Lattice gas on a chain with the infinite-range repulsion 64(1/2)ʳ

Each site of an infinite chain holds at most one classical particle, and every pair at distance r costs V(r) = 64(1/2)ʳ. Bound the least energy per site, E₀, over all configurations of density θ = 4/15, 5/16, 2/5, 4/7 or 5/7.

Bounds, including those on the terms of a sum, are rounded outwards (lower ones down, upper ones up). Values marked “about” are rounded to the nearest, and percentages come from the printed numbers.

Number the particles along the chain. The distance from one to its k-th successor is an integer with mean k/θ. If a potential U is convex, Jensen's inequality says that it costs least when that distance takes only the two nearest integers. Summing over k gives Hubbard's lower bound. Here V is convex, with second differences 8, 4, 2, …, so take U = V.

At θ = 4/15, k = 1 to 4 cost at least (U(3) + 3U(4))/4 = 5, (U(7) + U(8))/2 = 0.375, (3U(11) + U(12))/4 ≥ 0.0273 and U(15) ≥ 0.0019 per particle. Each further 4 in k adds 15 to the distances, and all those terms add at least 0.00016. The sum, times θ, gives E₀ ≥ 1.4411. Particles at ⌊k/θ⌋ repeat 100100010001000 and have just these distances, so they are a ground state, and the same series, rounded up, gives E₀ ≤ 1.4412. Allowing real distances k/θ would give about 1.3703, which is 4.9% below that, and keeping only k = 1 would give 1.3333, or 7.5% below. The bound has a kink in θ wherever k/θ is an integer r, so the chemical potential jumps by Σ r[V(r−1) − 2V(r) + V(r+1)], here over r = 15, 30, …, which is about 0.0146.

At θ = 5/16, k = 1 to 5 cost at least (4U(3) + U(4))/5 = 7.2, (3U(6) + 2U(7))/5 = 0.8, (2U(9) + 3U(10))/5 = 0.0875, (U(12) + 4U(13))/5 ≥ 0.00937 and U(16) ≥ 0.00097 per particle. Each further 5 in k adds 16 to the distances, and all those terms add at least 0.00012. The sum, times θ, gives E₀ ≥ 2.5306. Particles at ⌊k/θ⌋ repeat 1001001001001000 and have just these distances, so they are a ground state, and the same series, rounded up, gives E₀ ≤ 2.5307. Allowing real distances k/θ would give about 2.4421, which is 3.5% below that, and keeping only k = 1 would give 2.2500, or 11% below. The jump in chemical potential is a sum over r = 16, 32, …, which is about 0.00781.

At θ = 2/5, k = 1 to 2 cost at least (U(2) + U(3))/2 = 12 and U(5) = 2 per particle. Each further 2 in k adds 5 to the distances, and all those terms add at least 0.4516. The sum, times θ, gives E₀ ≥ 5.7806. Particles at ⌊k/θ⌋ repeat 10100 and have just these distances, so they are a ground state, and the same series, rounded up, gives E₀ ≤ 5.7807. Allowing real distances k/θ would give about 5.4973, which is 4.9% below that, and keeping only k = 1 would give 4.8000, or 17% below. The jump in chemical potential is a sum over r = 5, 10, …, which is about 5.33.

At θ = 4/7, k = 1 to 4 cost at least (U(1) + 3U(2))/4 = 20, (U(3) + U(4))/2 = 6, (3U(5) + U(6))/4 = 1.75 and U(7) = 0.5 per particle. Each further 4 in k adds 7 to the distances, and all those terms add at least 0.222. The sum, times θ, gives E₀ ≥ 16.269. Particles at ⌊k/θ⌋ repeat 1101010 and have just these distances, so they are a ground state, and the same series, rounded up, gives E₀ ≤ 16.270. Allowing real distances k/θ would give about 15.473, which is 4.9% below that, and keeping only k = 1 would give 11.428, or 30% below. The jump in chemical potential is a sum over r = 7, 14, …, which is about 1.78.

At θ = 5/7, k = 1 to 5 cost at least (3U(1) + 2U(2))/5 = 25.6, (U(2) + 4U(3))/5 = 9.6, (4U(4) + U(5))/5 = 3.6, (2U(5) + 3U(6))/5 = 1.4 and U(7) = 0.5 per particle. Each further 5 in k adds 7 to the distances, and all those terms add at least 0.320. The sum, times θ, gives E₀ ≥ 29.300. Particles at ⌊k/θ⌋ repeat 1110110 and have just these distances, so they are a ground state, and the same series, rounded up, gives E₀ ≤ 29.301. Allowing real distances k/θ would give about 27.891, which is 4.8% below that, and keeping only k = 1 would give 18.285, or 38% below. The jump in chemical potential is a sum over r = 7, 14, …, which is about 1.78.